Ising triangular-lattice fragment of six spins with a mode that stretches two bonds

With Pauli matrices X, Y, Z, and no cut-off on the quanta, whose energy is the unit,
H = h + a†a + gV(a + a†), g = 0.5,
h = 0.25(X₁ + X₂ + X₃ + X₄ + X₅ + X₆) + 0.5(Z₁Z₂ + Z₂Z₃ + Z₂Z₆ + Z₃Z₄ + Z₃Z₅ + Z₄Z₅),
V = Z₂Z₃ + Z₄Z₅.
Enclose the lowest energy E.

Bounds are rounded outwards (lower ones down, upper ones up). Gaps come from the printed numbers.

h has the lowest level −2.582. With |A|² = A†A, dropping |a + gV|² leaves h − 0.25V² ≥ −3.334, where
V² = 2 + 2Z₂Z₃Z₄Z₅.
The bound ignores the commutators
C = [h, V] = −0.5i(Y₂Z₃ + Z₂Y₃ + Y₄Z₅ + Z₄Y₅),
D = [V, C] = −X₂ − X₃ − X₄ − X₅,
C†C = 1 + 0.5(X₂X₃ + X₄X₅) + 0.5(Y₂Z₃Y₄Z₅ + Y₂Z₃Z₄Y₅ + Z₂Y₃Y₄Z₅ + Z₂Y₃Z₄Y₅).

Eigenstates have ⟨[H, Va]⟩ = ⟨(C − V)a − gV²⟩ = 0. Adding cg times this and its adjoint turns the square into |a + g(1 − c)V − gcC|², and leaves h − g²[(1 + c²)V² − c(1 − c)D + c²C†C]. Its lowest level, a lower bound on E for any c, is at least −3.324 at c = 0.03, −3.318 at 0.05, −3.311 at 0.1, −3.314 at 0.15 and −3.325 at 0.2 (near the best of eleven values tried, 30 ms in all). For c = 0.1 the operator is
h − 0.2525V² + 0.0225D − 0.0025C†C = −0.5075 + 0.25(X₁ + X₆) + 0.2275(X₂ + X₃ + X₄ + X₅) + 0.5(Z₁Z₂ + Z₂Z₃ + Z₂Z₆ + Z₃Z₄ + Z₃Z₅ + Z₄Z₅) − 0.00125(X₂X₃ + X₄X₅) − 0.00125(Y₂Z₃Y₄Z₅ + Y₂Z₃Z₄Y₅ + Z₂Y₃Y₄Z₅ + Z₂Y₃Z₄Y₅) − 0.505Z₂Z₃Z₄Z₅.

The adiabatic bound works with the coordinate q = (a + a†)/2 instead. The zero-point energy of an oscillator of frequency κ gives a†a ≥ (1 − κ²)q² − (1 − κ)/2, and what is left can be minimized at each q. The lowest level of h + qV is concave in q, so it lies above its chords, and its slope is at most 2 in size. At q = −1.2, −1, …, 1.2 it is at least −3.612, −3.229, −2.857, −2.516, −2.375, −2.429, −2.583, −2.835, −3.153, −3.505, −3.874, −4.251, −4.635. With κ = 0.25 the worst piece is −2.331 − 1.92q + 0.9375q² − 0.375, at q ≈ 1.024, so E ≥ −3.690. A finer and wider grid gives −3.689 at κ = 0.25, and a coherent state at q = 0.95 gives E ≤ −3.253.

Ritz gives −2.977 with 1 quantum, −3.164 with 2, −3.2643 with 4 and −3.2725658 with 8. From below, E ≥ x if every 64×64 pivot Fₙ = h + n − x − (n + 1)g²VFₙ₊₁⁻¹V is positive, where a completed square shows Fₙ ≥ n/2 for large n. With that and Ritz at 18 quanta, E is in [−3.2725708, −3.2725707] (0.1 s). Relative to the shift from h's level (≈ 0.691) the gaps are 8.9% (square), 5.6% (commutator) and 60% (adiabatic).

uncertified means | h | V² | D | C†C
lowest level at c = 0 | −2.46 | 3.51 | 1.65 | 1.51
at c = 0.1 | −2.44 | 3.58 | 1.51 | 1.52
Ritz state, with ⟨a†a⟩ ≈ 0.86 | −2.38 | 3.70 | 1.21 | 1.62

As g varies, with the lower bounds on the left:
g | square | commutator (c) | adiabatic (κ) | E | coherent state
0.125 | −2.618 | −2.615 (0.2) | −2.739 (0.82) | [−2.610, −2.609] | −2.600
0.25 | −2.736 | −2.725 (0.15) | −2.959 (0.6) | [−2.706, −2.705] | −2.676
0.375 | −2.967 | −2.947 (0.15) | −3.268 (0.4) | [−2.914, −2.913] | −2.881
0.5 | −3.334 | −3.311 (0.1) | −3.689 (0.25) | [−3.273, −3.272] | −3.253
0.75 | −4.495 | −4.477 (0.05) | −4.912 (0.1) | [−4.446, −4.445] | −4.439
1 | −6.199 | −6.185 (0.05) | −6.647 (0.05) | [−6.165, −6.164] | −6.161